A ladder of bounds on the lowest ¹A₁, ³B₂ and ¹B₂ levels of He₂H³⁺ (isosceles triangle with apex angle 150°, R = 1.25 bohr)

Two electrons move in the continuum around fixed nuclei: He(1) and He(2) are each a distance R from H, at an angle of 150°, where R = 1.25. In atomic units Ĥ = h₁ + h₂ + 1/r₁₂, with h = −∇²/2 − 2/r_He(1) − 1/r_H − 2/r_He(2). Energies omit the nuclear repulsion, 2·2/1.25 + 4/2.415 ≈ 4.856. The point group is C2v, with He(1) at (0, 1.21, −0.06), H at (0, 0, 0.26) and He(2) at (0, −1.21, −0.06). In each of the sectors ¹A₁ (totally symmetric), ³B₂ (transforming like y) and ¹B₂, the levels are E₀ ≤ E₁ ≤ …, with each multiplet counted once. Enclose E₀.

Bounds are rounded outwards (lower ones and ρ down, upper ones up). Percentage gaps come from the printed numbers.

The simplest bound unites the centres. With the hydrogen-like g_A = −∇²/2 − 5/r_A, h = (2/5)g_He(1) + (1/5)g_H + (2/5)g_He(2), so dropping the repulsion and filling each g's shells gives at least −25 for singlets (1s²) and −15.625 for triplets (1s 2s). The states of h below −0.95 are counted by the eigenvalues above 1 of its Birman–Schwinger kernel. Expanding that in 1518 Sturmians, with a bound on the rest, shows that eigenvalue number 15 is at most 0.976, so there are only 14: 7×a₁ + 3×b₂ + 3×b₁ + a₂. Gaussian orbitals |i⟩ approximate those, and 3×b₂ + 6×a₁ + 3×b₁ + a₂ more allow for correlation. Bounds on their residuals prove h ≥ Σ eᵢ|i⟩⟨i| − 0.95(1 − P), where P projects on all 27. These are the main ones used below, with their radius about the centre of charge, their mean inverse distance from each kind of centre (which shows where they sit) and their e:

orbital | √⟨r²⟩ | ⟨1/r_He(1)⟩ | ⟨1/r_H⟩ | e
1a₁ | 1.20 | 1.12 | 1.13 | −3.924
1b₂ | 1.41 | 1.30 | 0.80 | −3.504
2a₁ | 1.50 | 0.88 | 1.18 | −2.225
3a₁ | 1.8 | 0.63 | 0.69 | −1.913
2b₂ | 2.3 | 0.53 | 0.52 | −1.400

¹A₁ has 13·14/2 (a₁⊗a₁) + 6·7/2 (b₂⊗b₂) + 6·7/2 (b₁⊗b₁) + 2·3/2 (a₂⊗a₂) = 136 configurations. ³B₂ has 13·6 (a₁⊗b₂) + 6·2 (b₁⊗a₂) = 90 configurations. ¹B₂ has 13·6 (a₁⊗b₂) + 6·2 (b₁⊗a₂) = 90 configurations. Without repulsion a configuration has its bare energy, the sum of its e. A state with an electron outside P is only known to lie above −3.924 − 0.95 = −4.874, a ceiling on every bound from these orbitals. Bazley's projection restores part of the repulsion: by Cauchy–Schwarz, 1/r₁₂ is at least the operator that is (Q r₁₂ Q)⁻¹ on a set Q of configurations and 0 elsewhere, so that replacement lowers every level.

Alone in Q, a configuration is lifted by 1/⟨r₁₂⟩, which is less than its true ⟨1/r₁₂⟩, while the others stay at their bare energies. The lowest few are:

sector | configuration | bare | ⟨r₁₂⟩ | bare + 1/⟨r₁₂⟩ | ⟨1/r₁₂⟩
¹A₁ | (1a₁)² | −3.924 − 3.924 = −7.848 | 1.527 | −7.19 | 0.898
¹A₁ | (1b₂)² | −3.504 − 3.504 = −7.008 | 1.746 | −6.44 | 0.909
¹A₁ | 1a₁ 2a₁ | −3.924 − 2.225 = −6.149 | 1.632 | −5.54 | 0.930
¹A₁ | 1a₁ 3a₁ | −3.924 − 1.913 = −5.837 | 1.898 | −5.31 | 0.698
³B₂ | 1a₁ 1b₂ | −3.924 − 3.504 = −7.428 | 2.210 | −6.98 | 0.504
³B₂ | 1b₂ 2a₁ | −3.504 − 2.225 = −5.729 | 2.101 | −5.25 | 0.590
³B₂ | 1b₂ 3a₁ | −3.504 − 1.913 = −5.417 | 2.160 | −4.95 | 0.551
³B₂ | 1a₁ 2b₂ | −3.924 − 1.400 = −5.324 | 2.454 | −4.92 | 0.488
¹B₂ | 1a₁ 1b₂ | −3.924 − 3.504 = −7.428 | 1.102 | −6.52 | 1.22
¹B₂ | 1b₂ 2a₁ | −3.504 − 2.225 = −5.729 | 1.610 | −5.11 | 0.880
¹B₂ | 1b₂ 3a₁ | −3.504 − 1.913 = −5.417 | 2.046 | −4.93 | 0.640
¹B₂ | 1a₁ 2b₂ | −3.924 − 1.400 = −5.324 | 2.421 | −4.91 | 0.541

With Q made of all configurations of the lowest orbitals (11 s in all), each sector's first two levels are bounded as follows:

orbitals | size of Q in ¹A₁ | E₀ ≥ | E₁ ≥ | size of Q in ³B₂ | E₀ ≥ | E₁ ≥ | size of Q in ¹B₂ | E₀ ≥ | E₁ ≥
1 | 1 | −7.193 | −7.008 | 0 | −7.428 | −5.729 | 0 | −7.428 | −5.729
2 | 2 | −7.176 | −6.294 | 1 | −6.976 | −5.729 | 1 | −6.521 | −5.729
3 | 4 | −7.166 | −6.270 | 2 | −6.960 | −5.417 | 2 | −6.504 | −5.417
4 | 5 | −7.164 | −6.268 | 2 | −6.960 | −5.417 | 2 | −6.504 | −5.417
6 | 12 | −7.153 | −6.258 | 4 | −6.955 | −5.324 | 4 | −6.493 | −5.324
9 | 18 | −7.152 | −6.243 | 13 | −6.952 | −5.213 | 13 | −6.473 | −5.098
14 | 41 | −7.149 | −6.238 | 24 | −6.951 | −5.208 | 24 | −6.470 | −5.088
20 | 73 | −7.138 | −6.218 | 53 | −6.946 | −5.187 | 53 | −6.440 | −5.073
27 | 136 | −7.128 | −6.182 | 90 | −6.941 | −5.172 | 90 | −6.399 | −5.058

For a normalized ψ of K symmetrized correlated Gaussians, λ = ⟨Ĥ⟩ is an upper bound and r = (Ĥ − λ)ψ is the residual. If λ < ρ ≤ E₁, then (Ĥ − E₀)(Ĥ − ρ) ≥ 0, which gives Temple's E₀ ≥ λ − ‖r‖²/(ρ − λ). Even with half its kinetic energy, h is certified to stay above −6.3. So with T the electrons' kinetic energy and any s > 0, Ĥ + c ≥ (T + s)/2 for c = 12.6 + s/2. Dividing the product by Ĥ + c discounts the residual's short wavelengths, and gives the weighted bound E₀ ≥ λ − μ(ρ + c)/(ρ − λ) for a certified μ ≥ 2⟨r|(T + s)⁻¹|r⟩. Both norms are rounded up far enough to cover the rounding of λ.

¹A₁ has ρ = −6.182, s = 2 and c = 13.6:

K | λ | ‖r‖² | μ | Temple's bound | weighted bound | seconds
4 | −7.025 | 6.96 | 0.184 | −15.29 | −8.645 | 0.07
8 | −7.092 | 3.58 | 0.0384 | −11.03 | −7.406 | 0.2
16 | −7.1068 | 2.25 | 0.00877 | −9.54 | −7.1772 | 0.3
32 | −7.10980 | 0.959 | 0.00119 | −8.15 | −7.11932 | 0.9
64 | −7.110204 | 0.426 | 0.000113 | −7.570 | −7.111108 | 3.9
128 | −7.1102416 | 0.137 | 1.07×10⁻⁵ | −7.258 | −7.1103272 | 11
256 | −7.1102449 | 0.0742 | 1.45×10⁻⁶ | −7.1902 | −7.1102565 | 42

In the last row ρ − λ = 0.9282449, so the weighted bound subtracts 1.45×10⁻⁶·7.418/0.9282449 ≤ 0.0000116.

³B₂ has ρ = −5.172, s = 2 and c = 13.6:

K | λ | ‖r‖² | μ | Temple's bound | weighted bound | seconds
4 | −6.896 | 5.74 | 0.0795 | −10.23 | −7.285 | 0.06
8 | −6.9268 | 3.88 | 0.0203 | −9.14 | −7.0243 | 0.2
16 | −6.9336 | 1.56 | 0.00348 | −7.820 | −6.9503 | 0.3
32 | −6.93488 | 0.830 | 0.000428 | −7.406 | −6.93693 | 0.8
64 | −6.935040 | 0.227 | 4.22×10⁻⁵ | −7.064 | −6.935242 | 2.6
128 | −6.9350535 | 0.115 | 4.51×10⁻⁶ | −7.0003 | −6.9350751 | 9.2
256 | −6.93505479 | 0.0638 | 9.06×10⁻⁷ | −6.9713 | −6.93505913 | 37

In the last row ρ − λ = 1.76305479, so the weighted bound subtracts 9.06×10⁻⁷·8.428/1.76305479 ≤ 0.00000434.

¹B₂ has ρ = −5.058, s = 2 and c = 13.6:

K | λ | ‖r‖² | μ | Temple's bound | weighted bound | seconds
4 | −6.279 | 5.32 | 0.107 | −10.64 | −7.028 | 0.07
8 | −6.312 | 4.15 | 0.0441 | −9.63 | −6.613 | 0.2
16 | −6.3299 | 1.80 | 0.00927 | −7.75 | −6.3922 | 0.4
32 | −6.33339 | 0.881 | 0.00137 | −7.025 | −6.34257 | 0.8
64 | −6.333902 | 0.355 | 0.000134 | −6.613 | −6.334800 | 2.6
128 | −6.333947 | 0.113 | 1.55×10⁻⁵ | −6.4226 | −6.334051 | 8.8
256 | −6.3339519 | 0.0603 | 2.68×10⁻⁶ | −6.3813 | −6.3339699 | 38

In the last row ρ − λ = 1.2759519, so the weighted bound subtracts 2.68×10⁻⁶·8.542/1.2759519 ≤ 0.0000180.

Here are the lower bounds together. In brackets is each one's gap to the best upper bound, relative to the ionization energy (the ion's ground energy, from a separate trial function, less this level's upper bound: −3.923 + 7.110 = 3.187 for ¹A₁, −3.923 + 6.935 = 3.012 for ³B₂, −3.923 + 6.333 = 2.410 for ¹B₂).

method | ¹A₁ | ³B₂ | ¹B₂
united centres | −25 (561%) | −15.625 (289%) | −25 (775%)
bare | −7.848 (23%) | −7.428 (16%) | −7.428 (45%)
Bazley, one configuration | −7.193 (2.6%) | −6.976 (1.4%) | −6.521 (7.8%)
Bazley, 27 orbitals | −7.128 (0.56%) | −6.941 (0.20%) | −6.399 (2.7%)
Temple | −7.1902 (2.5%) | −6.9713 (1.2%) | −6.3813 (2.0%)
weighted | −7.1102565 (0.00036%) | −6.93505913 (0.00014%) | −6.3339699 (0.00075%)
E₀ ∈ | [−7.1102565, −7.1102449] | [−6.93505913, −6.93505479] | [−6.3339699, −6.3339519]

³B₂ − ¹A₁ is in [0.17518577, 0.17520171], and the first row whose bound on ³B₂ proves that order is "Bazley, one configuration". ¹B₂ − ¹A₁ is in [0.7762750, 0.7763046], and the first row whose bound on ¹B₂ proves that order is "Bazley, one configuration". Adding at least 4.856 for the centres puts ¹A₁ above −2.255, at least 1.745 above separated ground-state He⁺ + He⁺ + H⁺ (−2 − 2 = −4). Adding at least 4.856 for the centres puts ³B₂ above −2.080, at least 1.920 above separated ground-state He⁺ + He⁺ + H⁺. The lowest triplet is ³B₂, as the same methods give ³A₁ ≥ −5.554, ³B₁ ≥ −5.350 and ³A₂ ≥ −4.976. The last trial functions have these means, which are not bounds (Σ runs over the electrons, and equivalent centres are averaged):

state | kinetic energy | r₁₂ | 1/r₁₂ | Σ1/r_He(1) | Σ1/r_H
¹A₁ | 3.482 | 2.00 | 0.615 | 2.286 | 2.064
³B₂ | 4.170 | 2.31 | 0.476 | 2.434 | 1.843
¹B₂ | 3.464 | 1.34 | 0.970 | 2.191 | 2.003